Rydberg blockade on a 26-site patch of the kagome lattice, at detuning Δ = −1

26 atoms sit on a triangular grid of spacing 1 (dots are empty):
   .   1   .   2   .   3   .
 4   5   6   7   8   9  10  11
  12   .  13   .  14   .  15
16  17  18  19  20  21  22  23
   .  24   .  25   .  26   .
A radius of 2.3 blockades 119 pairs. No such pair may be doubly excited. In units of half the Rabi frequency, H = −Σ σˣᵢ − Δk on the allowed configurations, where k counts excited atoms and Δ = −1. Bound the lowest energy E₀.

Bounds, including those on Hψ/ψ, ⟨k⟩ and the cliques' levels, are rounded outwards (lower ones down, upper ones up). Widths come from the printed bounds.

Keeping the blockade only inside the cliques {1,2,6}, {3,9,10,11}, {4,5,12,16,17}, {7,8,13,14,19,20}, {15,21,22,23,26}, {18,24,25} enlarges the space, which can only lower the energy. Each clique is then a superatom whose drive grows as √size, with lowest level −(−1 + √(1 + 4×6))/2 = −2, −(−1 + √(1 + 4×5))/2 > −1.792, −(−1 + √(1 + 4×4))/2 > −1.562 and −(−1 + √(1 + 4×3))/2 > −1.303, so E₀ ≥ −2 − 2×1.792 − 1.562 − 2×1.303 = −9.752.

Off-diagonal elements are ≤ 0, so E₀ ≥ min Hψ/ψ for any ψ > 0 (Barta). The N(k) configurations with k excitations leave at most F(k) atoms free to be excited. Take ψ = 0.35ᵏ. Then Hψ/ψ (last column) is lowest for an excited set that leaves the most free:
k | N | such a set | its free atoms | F | −k/0.35 + k − 0.35F ≥
0 | 1 | {} | {1…26} | 26 | −9.1
1 | 26 | {4} | {2,3,7…11,13,14,15,18…26} | 19 | −8.51
2 | 206 | {1,16} | {3,8,9,10,11,14,15,19…23,25,26} | 14 | −8.62
3 | 568 | {1,16,19} | {3,9,10,11,15,22,23,26} | 8 | −8.38
4 | 502 | {1,8,11,26} | {16,17,18,24} | 4 | −8.83
5 | 78 | {1,3,16,19,22} | {} | 0 | −9.29
So this ψ gives E₀ ≥ −9.29. From above, ψ = 0.3ᵏ weights the rows by N×0.09ᵏ ≈ 1, 2.34, 1.67, 0.414, 0.0329, 0.000461. The unrounded weights give ⟨k⟩ ≥ 1.292, so E₀ ≤ −(−1 + 2/0.3)⟨k⟩ ≤ −7.32.

Now let ψ be any function of k. Barta gives E₀ ≥ −8.6 if every ratio r(k) = ψ(k+1)/ψ(k) has F(k)r(k) ≤ 8.6 + k − k/r(k−1). Rounding each down:
  r(0) = 8.6/26 → 0.3307
  r(1) = (8.6 + 1 − 1/0.3307)/19 → 0.3461
  r(2) = (8.6 + 2 − 2/0.3461)/14 → 0.3443
  r(3) = (8.6 + 3 − 3/0.3443)/8 → 0.3608
  r(4) = (8.6 + 4 − 4/0.3608)/4 → 0.3783
and finally 8.6 + 5 − 5/0.3783 ≈ 0.38 ≥ 0. This is a tridiagonal eigenproblem with squared off-diagonals (k+1)F(k) = 26, 38, 42, 32, 20. Rayleigh's upper bound replaces F(k) by its mean (k+1)N(k+1)/N(k), giving 26, 2²×206/26 ≈ 31.7, 3²×568/206 ≈ 24.8, 4²×502/568 ≈ 14.1, 5²×78/502 ≈ 3.88.

Or each excited atom brings its own factor:
atoms | neighbours | factor | true occupation ≈
4, 11, 16, 23 | 4: {1,5,6,12,16,17} | 0.38 | 0.08
1, 3, 24, 26 | 1: {2,4,5,6,7,12,13} | 0.38 | 0.07
2, 25 | 2: {1,3,6,7,8,9,13,14} | 0.43 | 0.07
5, 10, 17, 22 | 5: {1,4,6,7,12,13,16,17,18} | 0.32 | 0.05
12, 15 | 12: {1,4,5,6,13,16,17,18,24} | 0.32 | 0.04
6, 9, 18, 21 | 6: {1,2,4,5,7,8,12,13,17,18,19} | 0.31 | 0.03
7, 8, 19, 20 | 7: {1,2,5,6,8,9,13,14,18,19,20} | 0.35 | 0.04
13, 14 | 13: {1,2,5,6,7,8,12,14,17,18,19,20,24,25} | 0.22 | 0.02
Of the 1381 configurations, none is worse than the first of these three:
  {2,5,15,20,24} excited, none free: 5 − 1/0.43 − 2/0.32 − 1/0.35 − 1/0.38 ≥ −9.065
  {2,5,10,20,24} excited, none free: 5 − 1/0.43 − 2/0.32 − 1/0.35 − 1/0.38 ≥ −9.065
  {2,4,11,18,21} excited, none free: 5 − 1/0.43 − 2/0.38 − 2/0.31 ≥ −9.041
So E₀ ≥ −9.065, against −9.29 with one factor.

Barta's and Rayleigh's bounds, each optimized separately, with parameters counted after symmetry and widths relative to the 7.4346 that driving provably gains:
  ψ(k), from the two tridiagonal eigenvalues (5 parameters): [−8.5972, −7.3416], 17%
  a factor per excited atom (8 parameters): [−8.9525, −7.4132], 21%
  × a function of k (12 parameters): [−8.0386, −7.4213], 8.3%
  × a factor per free atom (20 parameters, 0.1 s): [−7.5215, −7.4341], 1.2%
  × pair factors at distance 2 in the blockade graph (50 parameters, 0.4 s): [−7.4671, −7.4344], 0.44%
  eigenvector (all 1381 configurations): [−7.4347, −7.4346]

Eigenvectors also give E₀ ≥ −7.1032 at Δ = −1.25 and −7.79 at −0.75. By concavity in Δ, the ground state's ⟨k⟩ lies between 4(7.4346 − 7.1032) = 1.3256 and 4(7.79 − 7.4346) = 1.4216.